Seven quantum particles joined as a network of 12 bonds: bounds from springs

Seven distinguishable particles of mass 1 move in the three-dimensional continuum at zero total momentum. They are bonded along 14, 17, 24, 27, 34, 37, 45, 46, 47, 56, 57, 67, and H = Σpᵢ²/2mᵢ + Σ_bonds v(r), with ħ = 1. Bound the ground-state energy E for v = −1/r and v = r⁴.

Bounds are rounded outwards (lower ones down, upper ones up), and the constants in their formulas in the safe direction; error margins can move even an exact value by one in its last digit. Percentages come from the printed numbers.

If the kinetic energy is at least Σap², with each p conjugate to its bond, then E is at least the sum of the lowest levels e(a) of ap² + v. The naive split divides each particle's 1/2m equally among its bonds. Any springs kr²/2 on the bonds give a split that wastes nothing: if their ground state has ⟨r²⟩ = (3/2)D on a bond, then a = kD²/2 and p = Σₗ⟨rₗ·r⟩pₗ/⟨r²⟩ (optimized Hall–Post). In the tables D, a and e are rounded down in turn, and sums count each bond of a row. For k = 1 the normal modes' z = ω² solve (z − 2)³(z − 4)(z − 7)² = 0, and are 2, 2, 2, 4, 7, 7, so Σω = ΣD ≈ 11.53.
bonds | naive a | D | a
14, 17, 24, 27, 34, 37 | 1/4 + 1/12 = 1/3 | 1.01924 | 0.51942
45, 46, 57, 67 | 1/12 + 1/6 = 1/4 | 0.91568 | 0.41923
47 | 1/12 + 1/12 = 1/6 | 0.75592 | 0.28570
56 | 1/6 + 1/6 = 1/3 | 0.99999 | 0.49999

For v = −1/r, scaling gives e(a) = −0.25/a. The best springs obey k ∝ 1/D^(3/2), solved by iteration (0.06 s) and rounded.
bond | naive e | e at k = 1 | tuned k | D | a | e
14 (×6) | −0.7500 | −0.4814 | 0.53 | 1.3583 | 0.4889 | −0.5114
45 (×4) | −1.0000 | −0.5964 | 0.75 | 1.0773 | 0.4352 | −0.5745
47 | −1.5000 | −0.8751 | 1 | 0.8864 | 0.3928 | −0.6365
56 | −0.7500 | −0.5001 | 0.63 | 1.2038 | 0.4564 | −0.5478
Summing over bonds gives E ≥ −10.7500 (naive), −6.6492 (k = 1) and −6.5507 (tuned k). Parabolas α + 0.178 kr²/2 that touch v lie above it, so envelope theory gives Σα + (3/2)Σω ≤ −8.7307 + 13.7948 × √0.178, and E ≤ −2.9106. A Gaussian with variances sD has ⟨H⟩ ≤ 3.4487/s − 8.7570/√s, so E ≤ −5.5589 at s = 0.62. Write it as exp(−ρ²/4s). Any function of this hyperradius ρ sees at most −0.76638∇² − 35.579/ρ in 18 dimensions, the operator that reproduces those terms, so E ≤ −5.7153.
Thus −6.5507 ≤ E ≤ −5.7153. Relative to the best upper bound, the three splits fall short by 88%, 16% and 15%, and the envelope misses by 49%. Tuning the springs closes 11% of the gap left at k = 1.

For v = r⁴, scaling gives e(a) ≥ 3.79967 a^(2/3). The best springs obey k ∝ D, solved by iteration (0.06 s) and rounded.
bond | naive e | e at k = 1 | tuned k | D | a | e
14 (×6) | 1.826 | 2.4552 | 1 | 1.02882 | 0.52923 | 2.4860
45 (×4) | 1.507 | 2.1283 | 0.92 | 0.94979 | 0.41496 | 2.1138
47 | 1.150 | 1.6482 | 0.77 | 0.79180 | 0.24137 | 1.4729
56 | 1.826 | 2.3936 | 0.99 | 1.02328 | 0.51831 | 2.4517
Summing over bonds gives E ≥ 19.960 (naive), 27.2862 (k = 1) and 27.2958 (tuned k). Parabolas α + 3.37 kr²/2 that touch v lie below it, so envelope theory gives Σα + (3/2)Σω ≥ −7.779 + 16.936 × √3.37, and E ≥ 23.311. A Gaussian with variances sD has ⟨H⟩ ≤ 4.2342/s + 174.51 s², so E ≤ 27.642 at s = 0.23. Functions of its hyperradius see at most −0.94094∇² + 0.48476 ρ⁴ in 18 dimensions, so E ≤ 27.551.
Thus 27.2958 ≤ E ≤ 27.551. Relative to the best upper bound, the three splits fall short by 28%, 0.96% and 0.93%, and the envelope misses by 15%. Tuning the springs closes 4% of the gap left at k = 1.